Comparing five minima of two electrons on two charges 5/4

Two electrons move in the continuum around fixed charges 5/4 and 5/4. In atomic units Ĥ has their kinetic energy and all Coulomb energies, including C/R among the centres. E(R) is the lowest level of the symmetry named:
(a) X(1) and X(2) are a distance R apart: ¹Σg⁺ (totally symmetric) of D∞h
(b) X(1) and X(2) are a distance R apart: ¹Πu (transforming like x) or ¹Φu of D∞h
(c) X(1) and X(2) are a distance R apart: ¹Σu⁺ (transforming like z) of D∞h
(d) X(1) and X(2) are a distance R apart: ³Σg⁺ (totally symmetric) of D∞h
(e) X(1) and X(2) are a distance R apart: ³Πu (transforming like x) or ³Φu of D∞h
How do their minima over R compare?

Bounds are rounded outwards (lower ones down, upper ones up). Differences between minima and their percentages come from the printed bounds.

At sizes chosen from an uncertified scan of each curve, correlated Gaussians give upper bounds. Lower bounds come from Bazley's projection of the repulsion, or from Temple's inequality weighted by the inverse kinetic energy, with Bazley's bound on the next level of the same symmetry. Near each minimum:

curve | C | enclosures of E at sizes R
(a) | (25/16)/1 = 1.5625 | [−1.75904637, −1.75904412] at 1.299, [−1.75904936, −1.75904745] at 1.3, [−1.75904527, −1.75904329] at 1.3105
(b) | (25/16)/1 = 1.5625 | [−1.0187474, −1.0187169] at 2.015, [−1.0188024, −1.0187727] at 2.05, [−1.0187464, −1.0187165] at 2.077
(c) | (25/16)/1 = 1.5625 | [−1.18033007, −1.18032527] at 2.835, [−1.18033742, −1.18033292] at 2.85, [−1.18032951, −1.18032490] at 2.869
(d) | (25/16)/1 = 1.5625 | [−1.02828603, −1.02828058] at 1.911, [−1.02829366, −1.02828883] at 1.92, [−1.02828344, −1.02828024] at 1.932
(e) | (25/16)/1 = 1.5625 | [−1.0531858, −1.0531671] at 1.985, [−1.0532142, −1.0531963] at 2, [−1.0531778, −1.0531595] at 2.03

Scaling lengths by R turns R²Ĥ into a kinetic energy plus R times a fixed potential, so R²E is concave and lies above its chords. The chords through those sizes bound the minimum, and chords through further ones, which are not listed, show that E is higher in the rest of the range given. Where that range is open at one end or both, bounds without the electrons' repulsion cover what remains. A minimum over less than all R may be only local.

curve | sizes solved | range | R at the minimum | minimum | above (a)
(a) | 16 | all R | 1.299 to 1.3105 | [−1.7590759, −1.75904745] | —
(b) | 15 | R ≤ 9.5 | 2.015 to 2.077 | [−1.018854, −1.0187727] | [0.74019345, 0.7403032] (±0.0074%)
(c) | 18 | R ≤ 15 | 2.835 to 2.869 | [−1.1803468, −1.18033292] | [0.57870065, 0.57874298] (±0.0037%)
(d) | 19 | R ≤ 8.5 | 1.911 to 1.932 | [−1.0282992, −1.02828883] | [0.73074825, 0.73078707] (±0.0027%)
(e) | 15 | R ≤ 12.5 | 1.985 to 2.03 | [−1.053256, −1.0531963] | [0.70579145, 0.7058796] (±0.0062%)

The minima are ordered (a) < (c) < (e) < (d) < (b). At R = 1.3, (a) is at least 0.57870065 below each of the others anywhere in its range.